Limits on short-range order in an alloy on the garnet lattice

The infinite garnet lattice has sites (0,2,−3), (−1,0,−2), (3,0,−2), (0,−2,−1), (2,−3,0), (−2,−1,0), (2,1,0), (−2,3,0), (0,2,1), (−3,0,2), (1,0,2), (0,−2,3), repeated with periods (4,4,4), (4,−4,4) and (−4,4,4), with metric R² = x² + y² + z². A fraction θ of the sites hold solute atoms (n = 1), and the rest host atoms (n = 0). Each symmetry class of pairs has a mean P = ⟨nᵢnⱼ⟩ and a Warren–Cowley parameter α = (P − θ²)/(θ − θ²).

class | R² | example | pairs per site
1 | 6 | (2,1,0) to (0,2,1) | 2
2 | 14 | (−2,−1,0) to (0,2,1) | 4
3 | 16 | (2,−3,0) to (2,1,0) | 1

Bound α₃ from both sides, over all arrangements with (θ, α₁, α₂) = (1/2, −0.3, −0.05), (1/5, 0.2, 0.25) or (1/6, 0.25, −0.2).

An inequality that holds in every state of a small cluster can be averaged over all the cluster's symmetry images. That makes it a linear constraint on the moments (θ, P₁, P₂, P₃) in any configuration, periodic or not. Below, a, b, c, … are the values on a cluster's sites, in order, and brackets give the classes of their pairs. Coexisting domains of periodic structures attain any weighted mean of their moments.

For (1/2, −0.3, −0.05), P = (1 + α)/4.
On the equilateral triangle a (2,1,0), b (0,2,1), c (1,0,2) [all pairs in class 1], the integer N = a+b+c has ⟨N⟩ = 3θ and ⟨N²⟩ = 3θ + 6P₁, so (N−1)(N−2) ≥ 0 gives L₁ = 1 − 3θ + 3P₁ ≥ 0.
P₁ = (3θ + L₁ − 1)/3 ≥ 1/6, so α₁ ≥ −1/3. Let I be solute atoms only where y ≡ 1 mod 2 (12-site cell, space group I4₁/acd), with moments (1/3, 0, 0, 1/3). Let II be host atoms only where x ≡ 1 mod 2 (12-site cell, space group I4₁/acd), with moments (2/3, 1/3, 1/3, 2/3). The mixture (1/2) I + (1/2) II attains it.
On (2,1,0), (0,2,1) [in class 1], L₂ = ⟨b(1−a)⟩ = θ − P₁ ≥ 0.
P₁ = θ − L₂ ≤ 1/2, so α₁ ≤ 1. Let III be the pure host, with moments (0, 0, 0, 0). Let IV be the pure solute, with moments (1, 1, 1, 1). The mixture (1/2) III + (1/2) IV attains it.

Now fix α₁ = −0.3, so that P₁ = 7/40.
On the triangle a (−2,−1,0), b (0,2,1), c (1,0,2) [bc in class 1; ab, ac in 2], (a+b+c−1)(a+b+c−2) ≥ 0 gives L₃ = 1 − 3θ + P₁ + 2P₂ ≥ 0.
P₂ = (3θ + L₃ − 1 − P₁)/2 ≥ 13/80, so α₂ ≥ −7/20. Let V be solute atoms only at (2,−1,−4), (−2,1,−4), (2,3,−4), (0,2,−3), (0,−2,−1), (4,2,−1), (−2,−1,0), (2,5,0), (4,−2,1), (0,2,1), (4,2,3), (2,−1,4), (−2,1,4), (2,3,4), (−2,5,4), (−1,0,6), (1,4,6), (2,1,8), with periods (8,0,0), (0,8,0), (4,4,12) (36-site cell, space group I2₁2₁2₁), with moments (1/2, 1/6, 1/6, 5/18). Let VI be solute atoms only at (−1,0,−2), (0,−2,−1), (−2,−1,0), (2,5,0), (5,0,2), (0,2,5), with periods (4,4,4), (4,−4,4), (−4,4,4) (12-site cell, space group I4₁32), with moments (1/2, 1/2, 0, 0). The mixture (39/40) V + (1/40) VI attains it.
On the sites of L₃, (b+c−a)(b+c−a−1) ≥ 0 gives L₄ = θ + P₁ − 2P₂ ≥ 0.
P₂ = (θ + P₁ − L₄)/2 ≤ 27/80, so α₂ ≤ 7/20. Let VII be solute atoms only where 3x + z ≡ 5, 7 mod 8 (12-site cell, space group I-42d), with moments (1/3, 0, 1/6, 0). Let VIII be solute atoms only at (−1,0,−2), (2,1,0), (−2,3,0), (5,0,2), (0,−2,3), (0,2,5), with periods (4,4,4), (4,−4,4), (−4,4,4) (12-site cell, space group Fdd2), with moments (1/2, 1/6, 1/3, 0). The mixture (3/40) VII + (9/10) VIII + (1/40) IV attains it.

Now fix α₂ = −0.05, so that P₁ = 7/40 and P₂ = 19/80.
On (2,−3,0), (2,1,0), (1,0,2) [bc in 1; ac in 2; ab in 3], (a+b+c−1)(a+b+c−2) ≥ 0 gives L₅ = 1 − 3θ + P₁ + P₂ + P₃ ≥ 0.
P₃ = 3θ + L₅ − 1 − P₁ − P₂ ≥ 7/80, so α₃ ≥ −13/20. Let IX be solute atoms only at (0,2,−7), (0,−2,−5), (2,−1,−4), (0,2,−3), (3,0,−2), (4,2,−1), (−2,−1,0), (2,5,0), (0,2,1), (1,0,2), (−1,4,2), (4,2,3), (2,−1,4), (−2,5,4), (−1,0,6), (1,4,6), (2,1,8), (1,0,10), with periods (8,0,0), (0,8,0), (4,4,12) (36-site cell, space group I4₁22), with moments (1/2, 1/6, 2/9, 1/9). The mixture (63/80) IX + (3/16) VIII + (1/40) VI attains it.
On the sites of L₅, (b+c−a)(b+c−a−1) ≥ 0 gives L₆ = θ + P₁ − P₂ − P₃ ≥ 0.
P₃ = θ + P₁ − P₂ − L₆ ≤ 7/16, so α₃ ≤ 3/4. Let X be solute atoms only where z ≡ 0 mod 3 (36-site cell, space group I4₁/acd), with moments (1/3, 0, 1/9, 2/9). Let XI be host atoms only where z ≡ 0 mod 3 (36-site cell, space group I4₁/acd), with moments (2/3, 1/3, 4/9, 5/9). The mixture (21/40) X + (33/80) II + (3/80) XI + (1/40) IV attains it. These bounds on α₃ span 70% of a lone pair's range, −1 to 1.

For (1/5, 0.2, 0.25), P = (1 + 4α)/25, so P₁ = 9/125 and P₂ = 2/25.
Trivially P₃ ≥ 0, so α₃ ≥ −1/4. The mixture (63/125) III + (36/125) VII + (12/125) VIII + (14/125) VI attains it.
P₃ = θ + P₁ − P₂ − L₆ ≤ 24/125, so α₃ ≤ 19/20. The mixture (77/125) III + (12/125) I + (9/125) X + (27/125) II attains it. These bounds on α₃ span 96% of a lone pair's range, −1/4 to 1.

For (1/6, 0.25, −0.2), P = (1 + 5α)/36, so P₁ = 1/16 and P₂ = 0.
Trivially P₃ ≥ 0, so α₃ ≥ −1/5. Let XII be solute atoms only at (0,2,−11), (0,−2,−9), (−2,1,−4), (2,3,−4), (0,−2,−1), (4,−2,1), (0,2,1), (4,2,3), (−1,0,6), (1,4,6), (0,−2,11), (0,2,13), with periods (8,0,0), (0,8,0), (4,4,20) (60-site cell, space group I4₁22), with moments (1/5, 0, 0, 0). The mixture (17/48) III + (25/48) XII + (1/8) VI attains it.
On the sites of L₅, (a−b+c)(a−b+c−1) ≥ 0 gives L₇ = θ − P₁ + P₂ − P₃ ≥ 0.
P₃ = θ − P₁ + P₂ − L₇ ≤ 5/48, so α₃ ≤ 11/20. The mixture (9/16) III + (5/16) I + (1/8) VI attains it. These bounds on α₃ span 63% of a lone pair's range, −1/5 to 1.

The searches whose results were kept took 0.05 s, with candidate clusters and inequalities already listed.